A wire with two sharp bends

A hard-walled strip of width 1 has mitred corners. Its centre line comes from infinity, turns 105° left at A, runs 1.5, turns 60° right at B, and goes on for ever. Bound the eigenvalues λₙ of −∇² below the continuum's edge π².

Bounds are rounded outwards (lower ones down, upper ones up). Gaps and binding energies come from the printed numbers.

Let the two leads start 1/4 beyond the first and last inner corners. Cut each lead off. A hard wall at the cut raises the levels. A Robin wall with the coefficient κ = √(t − ε), where t is that lead's threshold, can only lower any level that lies below the energy ε. With ε at the edge, finite elements (Lehmann–Goerisch from below, Ritz from above) bracket the count:

lead kept, in widths | Robin levels ≥ | hard levels ≤ | count | time
0 | 8.055, 10.37 | 9.598, 14.11 | 1 | 0.3 s
1/2 | 8.396, 10.16 | 8.814, 11.86 | 1 | 0.3 s
3/2 | 8.546, 10.01 | 8.592, 10.66 | 1 | 0.4 s

Putting ε at the level gives the lower bound below, and trial tails that decay at the rate κ give the upper one. Binding is the edge minus the upper bound.

n | κ | lower | upper | binding/edge | gap/binding
1 | 1.139 | 8.5678 | 8.5696 | 13.2% | 0.14%

So exactly one level lies below the edge. By the same method, a lone bend has its lowest level in [9.7195, 9.7199] at 60° and [8.6429, 8.6454] at 105°. So by the upper bounds λ₁ binds 1.06 times as strongly as the sharpest bend alone. The table gives the trial probabilities (uncertified).

n | AB | both ends
1 | 48.3% | 51.7%